Temple and Schur bounds for Mn₄ as a square with coupled diagonals

All 4 sites are Mn³⁺ (s = 2). H = Σ J Sᵢ·Sⱼ over 6 bonds (model values, cm⁻¹):
J = 12 on 1–4, 2–3, 3–4
J = 10 on 1–2
J = −8 on 1–3, 2–4
Bound E(S), the lowest energy of total spin S, and find the ground state's spin.

Bounds are rounded outwards (lower ones down, upper ones up), and the squared elements w and the terms of Schur's sum are rounded up. Errors and differences come from the printed numbers.

With S(…) summing spins, H is H₀ = −8 S₁·S₃ − 8 S₂·S₄ + 12 S(1,3)·S(2,4) plus V = −2 S₁·S₂. If S(1,3) and S(2,4) have spins a and b, H₀ has Kambe's levels ε = −10 a(a+1) − 10 b(b+1) + 6 S(S+1) + 96. Also −2 S₁·S₂ ≥ −2×2×2 = −8.

By Weyl, a sector's nth level is at least its nth ε − 8; ρ is this bound for n = 2. Its first Kambe state has ⟨H⟩ = η ≥ E, where each bond of V adds J × projection factors × the dot product of the groups it joins. V's squared elements w to other states follow from 6j symbols, and only nonzero ones are listed. Temple gives E ≥ η − Σw/(ρ − η) if η < ρ. The Schur complement gives E ≥ L if L < ρ and Σ w/(ε − 8 − L) ≤ η − L.

S = 0, 5 multiplets: (a, b) = (4, 4) at ε = −304, (3, 3) at −144, (2, 2) at −24, (1, 1) at 56, …
  η = −304 − 2×(1/2)×(1/2)×(−20) = −294, and ρ = −152.
  To (3, 3) at −144: w = 2²×9/7 < 5.1429
  Temple: E ≥ −294 − 5.1429/142 ≥ −294.0363.
  Schur: L = −294.0363 works, as 5.1429/142.0363 ≤ 0.036209 ≤ 0.0363.

S = 1, 12 multiplets: (a, b) = (4, 4) at ε = −292, (3, 4) at −212, (4, 3) at −212, (3, 3) at −132, …
  η = −292 − 2×(1/2)×(1/2)×(−19) = −282.5, and ρ = −220.
  To (3, 4) at −212: w = 2²×5/16 = 1.25
  To (4, 3) at −212: w = 2²×5/16 = 1.25
  To (3, 3) at −132: w = 2²×135/112 < 4.822
  Temple: E ≥ −282.5 − 7.322/62.5 ≥ −282.6172.
  Schur: L = −282.5738 works, as 1.25/62.5738 + 1.25/62.5738 + 4.822/142.5738 ≤ 0.01998 + 0.01998 + 0.03383 = 0.07379 ≤ 0.0738.

Diagonalization certifies −294.032973 ≤ E(0) ≤ −294.032972. Errors from that upper end, relative to η − E ≈ −294 + 294.032972 = 0.032972, with Schur and Ritz keeping the lowest Kambe states exactly:
  Weyl: ≥ −312 (54492%)
  Temple: ≥ −294.0363 (10%)
  1 state: ≥ −294.0363 (10%), ≤ −294 (100%)
  2 states: ≥ −294.032974 (<0.01%), ≤ −294.032960 (0.036%)
Second-order perturbation theory, −294 − 5.1429/160 ≈ −294.03214, is too high by 2.5% of η − E.

For other spins Weyl gives E(2) ≥ −276 from (4, 4), E(3) ≥ −240 from (4, 4), E(4) ≥ −192 from (4, 4), and no less for the rest. So S = 0 is lowest, by between −282.5738 + 294.032972 = 11.459172 and −282.5 + 294.032973 = 11.532973 cm⁻¹.